Moment hierarchy for a compass-type model on the bilayer kagome lattice, K = (1, 1)

Spins 1/2 with Pauli matrices σ = (X, Y, Z) sit on the infinite bilayer kagome lattice. Its 2D cell has six sites (A1 to A6), and A2(0,−1) is A2 shifted by (0,−1) cells. Each cell's 15 bonds form two symmetry classes:
class 1, K₁ = 1: x-bonds A1–A2(0,−1), A1–A3(1,−1), A2–A3(1,0), A4–A5(0,−1), A4–A6(1,−1), A5–A6(1,0); y-bonds A1–A2, A1–A3, A2–A3, A4–A5, A4–A6, A5–A6 (in a layer, making separate nets)
class 2, K₂ = 1: z-bonds A1–A4, A2–A5, A3–A6 (rungs, making dimers)
H = Σ K σᵞᵢσᵞⱼ counts each bond once. Here γ is the bond's own axis. Bound the ground-state energy per site, e.

Bounds and proved ranges are rounded outwards (lower ends down, upper ends up). Gaps and percentages come from the printed numbers.

Let k₁, k₂ be the means of ⟨σᵞσᵞ⟩ over each class. Then e = 2k₁ + 0.5 k₂. A symmetry that permutes the bonds' axes permutes X, Y and Z with them, by a rotation that includes time reversal if the permutation is odd. Squares give a first bound. Products are symmetrized, so that anticommuting strings cancel, and a string outside H is bounded by ±1.
Call A1 site 0 and A2(0,−1), A3(1,−1), A2, A3, A4 sites 1 to 5, with T₁ = X₀X₁+X₀X₂+Y₀Y₃+Y₀Y₄ and T₂ = Z₀Z₅. For V = 1.7 + 0.8 T₁ + T₂,
  0 ≤ V² = 2.89 + 2.72 T₁ + 3.4 T₂ + 0.64 T₁² + 1.6 T₁T₂ + T₂².
On average T₁ = 4k₁, T₂ = k₂, T₁² = 4 + 4k₁, T₁T₂ = 0 and T₂² = 1, so 13.44 k₁ + 3.4 k₂ ≥ −6.45.
Multiplying by 0.1488 gives e ≥ −0.95976 + R, with the remainder R = 0.00013 k₁ − 0.00592 k₂ (rounded away from zero). Since k₁ ≥ −1 and k₂ ≤ 1, R ≥ −0.00605. So e ≥ −0.9659.

Any state bounds e from above. These repeat a unit along the given cell vectors, perhaps with commuting or disjoint gates on top, so that interval arithmetic can evaluate them on the infinite lattice.
optimized unit | repeated by | e ≤
six unentangled spins | (1,0) (0,1) | −0.5 + 10⁻⁶
six spins with 15 commuting gates exp(−iθSᶻSᶻ), one a bond, in local axes | (1,0) (0,1) | −0.7897
one 16-site and one 8-site cluster | (2,−4) (1,0) | −0.7869
one 12-site cluster joined by four 3-site gates | (1,0) (1,−2) | −0.8377

The matrix ⟨P†Q⟩ over any list of operators is positive semidefinite in every state. A ground state averaged over symmetries keeps its energy, so entries can be equated under translations and 24 point operations, and many vanish or coincide by spin symmetries and time reversal. Optimizing over the remaining entries, or moments, is a semidefinite program, whose dual certificate is verified in interval arithmetic. The list is centred on A1, with 1 included, and reach is the sum of an operator's sites' distances from the centre, in bonds. For example, with A1, A2(0,−1), A2, A4 as sites 0 to 3, the matrix's real part includes
P \ Q | X₀ | X₁ | iY₀Z₃ | iZ₀Y₂
X₀ | 1 | k₁ | −k₂ | k₁
X₁ | k₁ | 1 | 0 | 0
iY₀Z₃ | −k₂ | 0 | 1 | 0
iZ₀Y₂ | k₁ | 0 | 0 | 1

rung | operators added (how many) | moments | e ≥ | relative gap to −0.8377 | uncertified k₁, k₂ | seconds
1 | X, Y, Z to reach 1 (18); H's own bond strings to reach 1 (5) | 2 | −0.9559 | 14% | −0.33, −0.60 | <0.1
2 | X, Y, Z to reach 7 (660); H's own bond strings to reach 10 (239) | 380 | −0.9559 | 14% | −0.33, −0.60 | 1
3 | other Pauli strings on bonds to reach 14 (3944) | 611 | −0.9559 | 14% | −0.33, −0.60 | 1
4 | products of spins two steps apart to reach 6 (1746) | 872 | −0.9480 | 13% | −0.31, −0.66 | 5
5 | three-spin products to reach 4 (1134) | 1128 | −0.8996 | 7.4% | −0.27, −0.71 | 8
6 | H's own bond strings to reach 13 (455); products of spins two steps apart to reach 11 (6426); three-spin products to reach 5 (1728) | 1966 | −0.8994 | 7.4% | −0.27, −0.71 | 41
Three-spin products live on connected triples.

Starting from rung 5's −0.8996, each group of operators is either dropped or extended by one shell, and the extensions' gains were used to choose rung 6:
operators | e ≥ if dropped | next reach (how many) | moments | e ≥ if extended
X, Y, Z | −0.9006 | not run | – | –
H's own bond strings | −0.9009 | 11 (321) | 1256 | −0.8995
other Pauli strings on bonds | −0.9007 | not run | – | –
products of spins two steps apart | −0.9006 | 7 (2394) | 1162 | −0.8996
three-spin products | −0.9480 | 5 (1728) | 1333 | −0.8996
Dropping three-spin products costs most, 0.0484 or 78% of that rung's gap.

Rung 6 raises the −0.9659 worked out above to −0.8994, with a separate certificate that isn't printed. So −0.8994 ≤ e ≤ −0.8377, which is 0.3377 to 0.3994 below the unentangled state's −0.5. Minimizing and maximizing a mean under rung 5 and e ≤ −0.8377 bounds it too.
symmetry-averaged mean | rung 6, uncertified | best trial state | proved range
k₁ | −0.273 | −0.230 | −0.316 to −0.195
k₂ | −0.706 | −0.754 | −0.892 to −0.412

At other values of K₂, rung 5 and a state with commuting gates, its repeating unit and angles chosen afresh for each row, give these bounds, beside the rung's uncertified means:
K₂ | e ≥ | e ≤ | relative gap | k₁ | k₂
0.25 | −0.6835 | −0.5822 | 17% | −0.32 | −0.38
0.5 | −0.7415 | −0.6087 | 22% | −0.30 | −0.54
0.75 | −0.8153 | −0.6423 | 27% | −0.29 | −0.64
1.25 | −0.9910 | −0.8818 | 12% | −0.26 | −0.75
1.5 | −1.0877 | −0.9799 | 11% | −0.25 | −0.79
2 | −1.2923 | −1.1893 | 8.7% | −0.22 | −0.84